Ground-state phase diagram of the hard-core lattice gas on the hcp lattice

The infinite hcp lattice consists of the integer points (x, y, z) with x − y ≡ 0 mod 3 for even z and x − y ≡ 1 mod 3 for odd z, with metric R² = x² + xy + y² + 2z². Each site has an occupation n = 0 or 1, and H = Σ V nᵢnⱼ − Σ μ nᵢ, counting each pair once, with couplings labelled by symmetry class. No two particles may form a pair of class 1.

class | R² | example | pairs per site
1 | 3 | (0,0,0) to (1,1,0), Δz = 0 | 3
1′ | 3 | (0,0,0) to (1,0,1), Δz = ±1 | 3
2 | 6 | (0,0,0) to (0,2,1) | 3
4 | 9 | (0,0,0) to (2,1,1), Δz = ±1 | 6

Bound the ground-state energy per site, E₀, for all real V₁′, V₂, V₄ and μ.

With spatial averages θ = ⟨n⟩ and P = ⟨nᵢnⱼ⟩, the energy per site is E = −μθ + 3V₁′P₁′ + 3V₂P₂ + 6V₄P₄. An inequality that holds in every state of a small cluster can be averaged over all the cluster's symmetry images. That makes it a linear constraint on these moments in any configuration, periodic or not. Below, a, b, c, … are the values on a cluster's sites, in order, and brackets give the classes of their pairs.

On the regular tetrahedron a (2,−1,0), b (0,0,0), c (1,1,0), d (1,0,1) [ab, ac, bc excluded; ad, bd, cd in class 1′], the integer N = a+b+c−d has ⟨N⟩ = 2θ and ⟨N²⟩ = 4θ − 6P₁′, so N(N−1) ≥ 0 gives L₁ = θ − 3P₁′ ≥ 0.
On the tetrahedron a (0,0,0), b (1,1,0), c (−1,2,0), d (1,0,1) [ab, ac, bc excluded; ad, bd in 1′; cd in 2], N = a+b+c−d has ⟨N⟩ = 2θ and ⟨N²⟩ = 4θ − 4P₁′ − 2P₂, so N(N−1) ≥ 0 gives L₂ = θ − 2P₁′ − P₂ ≥ 0.
On the tetrahedron a (0,0,0), b (1,0,1), c (2,1,1), d (0,2,1) [bc, bd, cd excluded; ab in 1′; ad in 2; ac in 4], N = b+c+d−a has ⟨N⟩ = 2θ and ⟨N²⟩ = 4θ − 2P₁′ − 2P₂ − 2P₄, so N(N−1) ≥ 0 gives L₃ = θ − P₁′ − P₂ − P₄ ≥ 0.
On the tetrahedron a (0,0,0), b (1,1,0), c (−1,2,0), d (0,−1,1) [ab, ac, bc excluded; ad in 1′; bd, cd in 4], N = a+b+c−d has ⟨N⟩ = 2θ and ⟨N²⟩ = 4θ − 2P₁′ − 4P₄, so N(N−1) ≥ 0 gives L₄ = θ − P₁′ − 2P₄ ≥ 0.
On a (0,0,0), b (1,1,0), c (−1,2,0), d (1,0,1), e (2,1,1), f (0,2,1) [ab, ac, bc, de, df, ef excluded; ad, bd, be, bf, cf in 1′; af, cd in 2; ae, ce in 4], N = a+b+c+d+e+f has ⟨N⟩ = 6θ and ⟨N²⟩ = 6θ + 10P₁′ + 4P₂ + 4P₄, so (N−1)(N−2) ≥ 0 gives L₅ = 1 − 6θ + 5P₁′ + 2P₂ + 2P₄ ≥ 0.
On the regular octahedron a (0,0,0), b (1,1,0), c (−1,2,0), d (1,0,1), e (−1,1,1), f (0,2,1) [ab, ac, bc, de, df, ef excluded; ad, ae, bd, bf, ce, cf in 1′; af, be, cd in 2], N = a+b+c+d+e+f has ⟨N⟩ = 6θ and ⟨N²⟩ = 6θ + 12P₁′ + 6P₂, so (N−1)(N−2) ≥ 0 gives L₆ = 1 − 6θ + 6P₁′ + 3P₂ ≥ 0.
On a (0,0,0), b (1,1,0), c (−1,2,0), d (0,3,0), e (1,0,1), f (−1,1,1), g (2,1,1), k (0,2,1), add these lines, whose means follow the arrows:
  d + g → 2θ
  af − (bg + dk) → −P₁′
  −dg → −P₂
  −(ag + cg + de + df) → −4P₄
Over 36 allowed states the least sum is 0, so L₇ = 2θ − P₁′ − P₂ − 4P₄ ≥ 0.
On the sites of L₇, add:
  −(b + c + d + e + g + k) → −6θ
  be + bg + bk + ck + dk − af → 4P₁′
  ce + dg → 2P₂
  ag + cg + de + df → 4P₄
Over 36 allowed states the least sum is −1, so L₈ = 1 − 6θ + 4P₁′ + 2P₂ + 4P₄ ≥ 0.
On a (2,−1,0), b (3,0,0), c (1,1,0), d (2,2,0), e (0,3,0), f (1,0,1), g (−1,1,1), k (0,2,1), add:
  −(a + b + d + e + g) − 2(c + f + k) → −11θ
  2(cf + ck) + af + ek → 6P₁′
  bf + cg + dk → 3P₂
  ag + ak + bk + df + ef + eg → 6P₄
Over 36 allowed states the least sum is −2, so L₉ = 2 − 11θ + 6P₁′ + 3P₂ + 6P₄ ≥ 0.
On a (1,−2,0), b (−1,−1,0), c (2,−1,0), d (0,0,0), e (3,0,0), f (−2,1,0), g (1,1,0), k (−1,2,0), l (2,2,0), m (0,3,0), o (2,−2,1), p (0,−1,1), r (3,−1,1), s (1,0,1), t (−1,1,1), u (2,1,1), v (0,2,1), add:
  −(o + r) − 2(a + b + c + e + f + k + l + m) − 3(p + u) − 4(d + g + t + v) − 8s → −48θ
  4(ds + gs) + 3(dp + gu) + 2(bp + cs + dt + ft + gv + lu + mv) + ap + eu + kt + kv − (co + cr) → 30P₁′
  2(as + bt + es + fp + ks + lv + mu) + cp + cu + do + gr → 18P₂
  3(ct + cv) + 2(at + bo + bs + du + ev + fs + fv + gp + lr + ls + ms + mt) + ar + dr + eo + go + kp + ku → 36P₄
Over 1,083 allowed states the least sum is −8, so L₁₀ = 4 − 24θ + 15P₁′ + 9P₂ + 18P₄ ≥ 0.
On a cluster of 18 sites, optimized weights (not listed), checked on all 2,268 allowed states, give L₁₁ = 2 − 12θ + 7P₁′ + 5P₂ + 14P₄ ≥ 0.

These, with the obvious P₁′ ≥ 0, P₂ ≥ 0 and P₄ ≥ 0, enclose a polytope with 11 vertices. As E is linear, its least value at a vertex bounds E₀ from below.

vertex | k with Lₖ = 0 | θ | P₁′ | P₂ | P₄ | E
I | 1, 2, 3, 4, 7 | 0 | 0 | 0 | 0 | 0
II | 1, 2, 3, 4, 5, 6, 7, 9 | 1/3 | 1/9 | 1/9 | 1/9 | (V₁′ + V₂ + 2V₄ − μ)/3
III | 5, 6, 8, 10, 11 | 1/6 | 0 | 0 | 0 | −μ/6
IV | 1, 2, 8, 9, 10, 11 | 1/4 | 1/12 | 1/12 | 0 | (V₁′ + V₂ − μ)/4
V | 1, 4, 6 | 1/4 | 1/12 | 0 | 1/12 | (V₁′ + 2V₄ − μ)/4
VI | 2, 3, 5, 8, 9 | 1/4 | 0 | 1/4 | 0 | (3V₂ − μ)/4
VII | 3, 5, 6, 7 | 1/4 | 0 | 1/6 | 1/12 | (2V₂ + 2V₄ − μ)/4
VIII | 4, 6, 7 | 1/6 | 0 | 0 | 1/12 | (3V₄ − μ)/6
IX | 1, 5, 6, 8, 9, 10 | 1/4 | 1/12 | 0 | 1/24 | (V₁′ + V₄ − μ)/4
X | 1, 10, 11 | 5/23 | 5/69 | 0 | 1/138 | (5V₁′ + V₄ − 5μ)/23
XI | 1, 11 | 6/29 | 2/29 | 0 | 0 | (6V₁′ − 6μ)/29

Periodic structures realize these:
I: the empty lattice.
II: particles only where x + y ≡ 0 mod 3 (6-site cell, space group Cmcm).
III: particles only where 2x + 3z ≡ 1 mod 6 (6-site cell, space group P-62m).
IV: particles only where y ≡ 0 mod 4 (8-site cell, space group Pmma).
V: particles only at (0,0,0), (1,0,1), with periods (0,0,2), (2,2,0), (−2,4,0) (8-site cell, space group Cmcm).
VI: particles only at (0,0,0), (0,2,1), with periods (0,0,2), (2,2,0), (−2,4,0) (8-site cell, D0₁₉ order).
VII: particles only where y + 2z ≡ 0 mod 4 (8-site cell, space group Pmmn).
VIII: particles only where 4x − y ≡ 0, 7 mod 18 (12-site cell, space group P2₁/m).
IX: particles only where x + y + 4z ≡ 0, 3 mod 8 (16-site cell, space group Pnma).

No structure was found for X or XI, so the bounds do not meet everywhere. At μ = 1, V₁′ = 0, V₂ = 1, V₄ = 1, for example, XI and III give −6/29 ≤ E₀ ≤ −1/6, a gap of 4.4% of the range of the realized vertices' energies, −1/6 to 3/4. A structure found away from the vertices narrows this gap. A realized vertex is a ground state wherever no adjacent vertex (in brackets) is lower, for example:
VII: μ ≥ 2V₂ + 2V₄ (I), 4V₁′ + 2V₄ ≥ 2V₂ + μ (II), μ ≥ 6V₂ + 6V₄ (III), V₂ ≥ 2V₄ (VI), μ ≥ 6V₂ (VIII).
VIII: μ ≥ 3V₄ (I), 2V₁′ + 2V₂ + V₄ ≥ μ (II), V₄ ≤ 0 (III), 3V₁′ ≥ μ (V), 6V₂ ≥ μ (VII).
IX: V₁′ + 4V₂ + 5V₄ ≥ μ (II), μ ≥ 3V₁′ + 3V₄ (III), V₂ ≥ V₄ (IV), V₄ ≥ 0 (V), 3V₂ ≥ V₁′ + V₄ (VI), 3μ ≥ 3V₁′ + 19V₄ (X).

The last table starts from the box in which each moment has its own range, and admits the Lₖ by cluster size. It counts the region's vertices and those that a structure realizes. The searches whose results were kept took 2 s.

inequalities | vertices | realized | relative volume
none | 16 | 1 | 17100
up to 4 sites | 9 | 1 | 349
up to 6 sites | 11 | 8 | 1.09
up to 8 sites | 10 | 9 | 1.001
up to 17 sites | 10 | 9 | 1.0001
up to 18 sites | 11 | 9 | 1.0000